Foreseeing from small pieces where a 2-RDM bound needs help: one B=O bond and one B–H σ bond of borinic acid with its B–O–H5 angle at 80°

Borinic acid (BH₃O, SMILES BO), with its B–O–H5 angle set to 80°. Bond lengths in Å: B–O 1.33; B–H3 1.17. We keep 6 electrons in 6 localized RHF/6-31G orbitals, and freeze the other 10. Filled in the mean field: 1 = σ(B–O), 2 = σ(B–H3), 3 = π(B–O). Empty: 4 = π*(B–O), 5 = σ*(B–O), 6 = σ*(B–H3).

H = Σ h_pq E_pq + ½ Σ (pq|rs)(E_pq E_rs − δ_qr E_ps), where E_pq = a_p†a_q + b_p†b_q, and a and b annihilate up and down electrons. Our bounds are for this finite model, defined by these rounded integrals, with h_pq = h_qp, (pq|rs) = (qp|rs) = (rs|pq) and all others zero. Repulsion integrals under 10 were replaced by their mean field. All energies are in millihartree.
h11 = −3567, h22 = −2454, h33 = −3023, h44 = −2178, h55 = −2198, h66 = −1678, h12 = −111, h15 = 265, h16 = 33, h25 = −147, h26 = −162, h34 = 248, h56 = −103
(11|11) = 803, (11|22) = 339, (11|33) = 641, (11|44) = 436, (11|55) = 605, (11|66) = 365, (22|22) = 637, (22|33) = 282, (22|44) = 399, (22|55) = 382, (22|66) = 597, (33|33) = 677, (33|44) = 405, (33|55) = 505, (33|66) = 305, (44|44) = 469, (44|55) = 449, (44|66) = 413, (55|55) = 546, (55|66) = 406, (66|66) = 605
(13|13) = 56, (14|14) = 14, (15|15) = 122, (16|16) = 13, (24|24) = 33, (25|25) = 24, (26|26) = 142, (34|34) = 84, (35|35) = 24, (45|45) = 37, (46|46) = 27, (56|56) = 27
(11|12) = 12, (11|15) = −132, (11|16) = −24, (11|25) = 43, (11|26) = 62, (11|34) = −97, (11|56) = 34, (22|15) = 52, (22|16) = 29, (22|26) = −50, (22|34) = 47, (22|56) = 18, (33|15) = −120, (33|16) = −29, (33|25) = 31, (33|26) = 45, (33|34) = −137, (33|56) = 19, (44|15) = 21, (44|26) = 74, (44|34) = 21, (55|15) = −39, (55|16) = −12, (55|25) = 21, (55|26) = 72, (55|34) = −30, (66|15) = 51, (66|16) = 23, (66|26) = −51, (66|34) = 43, (66|56) = 11
(12|25) = 11, (12|26) = 11, (13|24) = 11, (13|35) = −14, (13|45) = 30, (13|46) = 11, (14|35) = 16, (14|45) = 11, (15|16) = 22, (15|26) = 15, (15|34) = 77, (15|56) = −10, (16|34) = 16, (16|56) = 11, (23|24) = 10, (24|45) = 16, (24|46) = 27, (25|56) = 19, (26|34) = 12, (26|56) = −13, (45|46) = 14

We want to raise a lower bound on the energy E of the lowest singlet. In a large molecule, trying every condition would be too slow. Can small pieces of it, as in the method of increments, tell us which to add? The variational 2-RDM (two-electron reduced density matrix) lower bound, or bootstrap, is a semidefinite program. Its unknowns are the one- and two-body moments (expectation values), and it minimizes ⟨H⟩ under conditions that the true state meets. The moments that it finds, the minimizer, need not be those of any state. They can be taken real, and averaged over spin rotations and the changes of orbitals' signs that leave H unchanged. We start with the sum rules ⟨N⟩ = 6, ⟨E_pq N⟩ = 6⟨E_pq⟩ and ⟨S²⟩ = 0, and with ⟨O†O⟩ ≥ 0 for every O that removes two electrons (the P condition), adds two (Q) or moves one (G). At each step we try several further conditions, and keep the cheapest that gains at least two thirds as much as the best.

For orbital 1, say, α1 = a1†a1, β1 = b1†b1, α1′ = 1 − α1, n1 = E11, m1 = 2 − n1, S1 is its spin, and s1 and d1 project on single and double occupation. A configuration lists the number of electrons in each orbital. The upper bound comes from a trial state, here the lowest singlet eigenvector, at −11074.871. Its main configurations, with their weights rounded down, are 222000 97.1%, 121110 0.67%, 202002 0.66%, 220200 0.62%, 221100 0.29%, 022020 0.28%. Numbers are computed in floating point unless they are called proved. Proved bounds are rounded outwards. Unproved energies and gains can be off by 1 in their last digit, as we round them so that they add up. Working uses the printed numbers, an expectation value given without working uses the unrounded moments, and a 0 may be a small number rounded.

We group each empty orbital with the filled one with which it has the largest exchange integral (pq|pq), which gives {1,5}, {2,6} and {3,4}. A piece is a few of these groups, with the other orbitals frozen at their mean-field occupations. P, Q and G are exact for two electrons or two holes, so the error starts with pairs of groups. We compare them with the lowest singlet of each such piece that has two to four empty orbitals.
piece | filled orbitals | largest integral that excites both | gap
{1,2,5,6} | σ(B–O) and σ(B–H3) | (15|26) = 15 | 0.297
{1,3,4,5} | σ(B–O) and π(B–O) | (15|34) = 77 | 0.282
{2,3,4,6} | σ(B–H3) and π(B–O) | (26|34) = 12 | 0.239
If these errors simply added, the whole bound's would be 0.818.

Step 1. P, Q and G give −11077.470, which leaves a gap of 2.599. We show a few of the moments, rounded, in units of 10⁻⁴. We mostly pick ones that differ a lot from the trial state's, or that a test below depends on.
moment | meaning | trial state | minimizer
d5 | σ*(B–O) doubly occupied | 32 | 44
m1n5 | holes in σ(B–O) times electrons in σ*(B–O) | 193 | 218
m2m3 | holes in σ(B–H3) times holes in π(B–O) | 7 | 181
m3n5 | holes in π(B–O) times electrons in σ*(B–O) | 85 | 141
m3n6 | holes in π(B–O) times electrons in σ*(B–H3) | 8 | 129
S4·S5 | spin correlation of π*(B–O) and σ*(B–O) | −18 | −24
E43² | a pair from π(B–O) to π*(B–O) | −1568 | −1680
Against the trial state, the minimizer changes the terms of H that move no electrons by +4.18. Among the others, it saves most on moving a pair from π(B–O) to π*(B–O) (−0.95), then two electrons from σ(B–O) and π(B–O) to π*(B–O) and σ*(B–O) (−0.89), then an electron from σ(B–H3) to σ*(B–O) (−0.81).
With K = n4 + n5 + n6 electrons excited, ⟨K(K − 1)⟩/⟨K⟩ would be 1 for double excitations alone. It is 0.99 in the trial state and 1.77 in the minimizer, whose excitations come in larger bunches.

To find the numbered tests, we scan thousands of simple inequalities at the minimizer, and pick a few that it breaks, favouring short ones with a large estimated gain.

(1) X = α1′ + α3′ − α5 takes integer values, so X(X − 1) ≥ 0.
⟨½X(X − 1)⟩ = ⟨α5 + α1′α3′ − α1′α5 − α3′α5⟩ = 78 + 14 − 71 − 28 = −7, which is impossible. The trial state gives 2.1.

(2) W = 2 S1·S5 + S4·S5 vanishes unless σ*(B–O) has an unpaired electron. If only orbital 1 has one too, W ≥ −3/2, and if only 4 has, W ≥ −¾. If both have, W is ¾ in the quartet and −¾ ± ½√3 in the doublets. So, rounding down, W ≥ −(13/8) s5.
⟨(13/8) s5 + 2 S1·S5 + S4·S5⟩ = (13/8)(68) + 2(−49) + (−24) = −11.5, which is impossible. The trial state gives 5.8.

Erdahl's T1 condition is ⟨O†O + OO†⟩ ≥ 0 for any sum O of products of three annihilators. The three-body terms cancel. T2 is like T1, but for products of a creator followed by two annihilators. Braces limit O to some orbitals. Doublet or quartet limits O to that spin. We can ask that a few orbitals have a positive reduced density matrix, with only the electron numbers and spins that the other orbitals can complete. Its higher moments are new unknowns, shared with any other condition on those orbitals.
A condition's cost is its number of Lagrange multipliers: one for an equation or inequality, and r(r + 1)/2 for each spin block with r rows, which makes 2034 for P, Q and G. Its gain is the rise in the bound when we add it and solve again. Its gain in its piece is defined in the same way, for the piece made of its own orbitals, with the conditions kept so far that lie there.
condition | cost | gain in its piece | gain
T1 on {1,2,5,6} | 220 | 0.296 | 0.490
T1 on {1,3,4,5} | 220 | 0.127 | 0.339
T1 on {2,3,4,6} | 220 | 0.239 | 0.539
quartet T2 on {1,3,4,5} | 300 | 0.127 | 0.358
density matrix of {1,2,5,6} | 860 | 0.297 | 1.220
density matrix of {2,3,4,6} | 860 | 0.239 | 1.003
We keep the density matrix of {1,2,5,6}, and the gap falls to 1.379.

Step 2.
moment | meaning | trial state | minimizer
m1n5 | holes in σ(B–O) times electrons in σ*(B–O) | 193 | 212
m2m3 | holes in σ(B–H3) times holes in π(B–O) | 7 | 140
m2n4 | holes in σ(B–H3) times electrons in π*(B–O) | 37 | 166
n4n5 | electrons in π*(B–O) times electrons in σ*(B–O) | 78 | 133
E43² | a pair from π(B–O) to π*(B–O) | −1568 | −1692
⟨K(K − 1)⟩/⟨K⟩ is 1.51, against 0.99 in the trial state.

The negative eigenvalues of the whole T1 matrix, over spin orbitals, add up to −358 in those units, with most weight on products of the orbitals 246 (19%), 135 (15%), 334 (7%) and 344 (5%). Those of T2 add up to −1690, led by 3†26 (6%), 4†15 (5%), 4†34 (4%) and 4†35 (4%).

(3) This tests the amplitude for moving a pair from π*(B–O) to σ*(B–O) with the T2 operators u = a4†a1a5, v = b4†a1b5 and w = b5†a1b4, writing (u,v) for ⟨u†v + vu†⟩.
(u,u) = ⟨α1α4′α5 + α1′α4α5′⟩ = ⟨α5 + α1′α4 − α1′α5 − α4α5⟩ = 76 + 18 − 69 − 27 = −2, which is already impossible
(v,v) = ⟨α1β4′β5 + α1′β4β5′⟩ = ⟨β5 + α1′β4 − α1′β5 − β4β5⟩ = 76 + 27 − 38 − 27 = 38
(w,w) = ⟨α1β4β5′ + α1′β4′β5⟩ = ⟨β4 − α1′β4 + α1′β5 − β4β5⟩ = 140 − 27 + 38 − 27 = 124
(u,v) = ⟨a4†b5†b4a5⟩ = 12
(u,w) = ⟨a5†b5†b4a4⟩ = 20
(v,w) = 0
For O = 7u − 2v − w, (O,O) = 49(−2) + 4(38) + 124 − 28(12) − 14(20) + 4(0) = −438, which is impossible. The trial state gives 127.

(4) X = β4 + α6 − α2′ takes integer values, so X(X − 1) ≥ 0.
⟨½X(X − 1)⟩ = ⟨α2′ − α2′β4 − α2′α6 + β4α6⟩ = 85 − 42 − 73 + 22 = −8, which is impossible. The trial state gives 2.2.

T2′ extends T2 by letting each of its two squares add its own single annihilators, on any of the same orbitals, to O.
condition | cost | gain in its piece | gain
T1 on {1,3,4,5} | 220 | 0.127 | 0.197
density matrix of {2,3,4,6} | 860 | 0.239 | 0.609
T2′ on {1,2,5,6} | 2928 | 0.000 | 0.000
T2′ on {1,3,4,5} | 2928 | 0.280 | 0.405
T2′ on {2,3,4,6} | 2928 | 0.239 | 0.279
We keep the density matrix of {2,3,4,6}, and the gap falls to 0.770.

Step 3. The unit is now 10⁻⁵.
moment | meaning | trial state | minimizer
m3 | holes in π(B–O) | 2401 | 2580
n4 | electrons in π*(B–O) | 2531 | 2739
m1n5 | holes in σ(B–O) times electrons in σ*(B–O) | 1929 | 2061
m3n5 | holes in π(B–O) times electrons in σ*(B–O) | 854 | 974
E51² | a pair from σ(B–O) to σ*(B–O) | −10493 | −11074

(5) This tests the amplitude for moving an electron from σ(B–O) to σ(B–H3) with the T1 operators u = a1b3a5, v = b1a3a5 and w = a2b3a5.
(u,u) = ⟨α1β3α5 + α1′β3′α5′⟩ = ⟨α5 + α1′β3′ − α1′α5 − β3′α5⟩ = 736 + 274 − 677 − 295 = 38
(v,v) = ⟨β1α3α5 + β1′α3′α5′⟩ = ⟨α5 + β1′α3′ − β1′α5 − α3′α5⟩ = 736 + 274 − 354 − 192 = 464
(w,w) = ⟨α2β3α5 + α2′β3′α5′⟩ = ⟨α5 + α2′β3′ − α2′α5 − β3′α5⟩ = 736 + 49 − 67 − 295 = 423
(u,v) = ⟨−a1†b3†b1a3⟩ = −136
(u,w) = ⟨−a2†a1β3′ + a2†a1α5⟩ = −24 + 83 = 59
(v,w) = ⟨−a2†b3†b1a3⟩ = 13
For O = 7u + 2v − w, (O,O) = 49(38) + 4(464) + 423 + 28(−136) − 14(59) − 4(13) = −545, which is impossible. The trial state gives 1029.

condition | cost | gain in its piece | gain
T1 on {1,2,5,6} | 220 | 0.000 | 0.000
quartet T2 on {1,2,5,6} | 300 | 0.000 | 0.000
quartet T2 on {1,3,4,5} | 300 | 0.127 | 0.088
quartet T2 on {2,3,4,6} | 300 | 0.000 | 0.000
density matrix of {1,3,4,5} | 860 | 0.282 | 0.296
T2′ on {1,3,4,5} | 2928 | 0.280 | 0.145
We keep the density matrix of {1,3,4,5}, and the gap falls to 0.474.

In one more step we solve with 5 conditions, but find none that narrows the gap, so we stop.

At two of the three steps, a condition with the largest gain in its piece also gained most in the whole. These three additions cost 2580. Leaving out each addition in turn would lose 0.815, 0.265 and 0.296. For comparison, P, Q and G would leave 0.671 with all of T1 at a cost of 2695, or 0.039 with all of T2′ at a cost of 30201.

For the conditions that we kept, the Lagrange multipliers write H as a constant plus terms with nonnegative expectation values (a sum-of-squares certificate, too long to print). Rounding them and the trial state, checking in exact arithmetic and rounding the result outwards proves −11075.346 ≤ E ≤ −11074.871.
Evaluating the certificate in the trial state shows where the remaining gap is, rounded so as to add up: 0.018 in P, 0.056 in Q, 0.307 in G, 0.032 in the density matrix of {1,2,5,6}, 0.037 in the density matrix of {2,3,4,6} and 0.024 in the density matrix of {1,3,4,5}.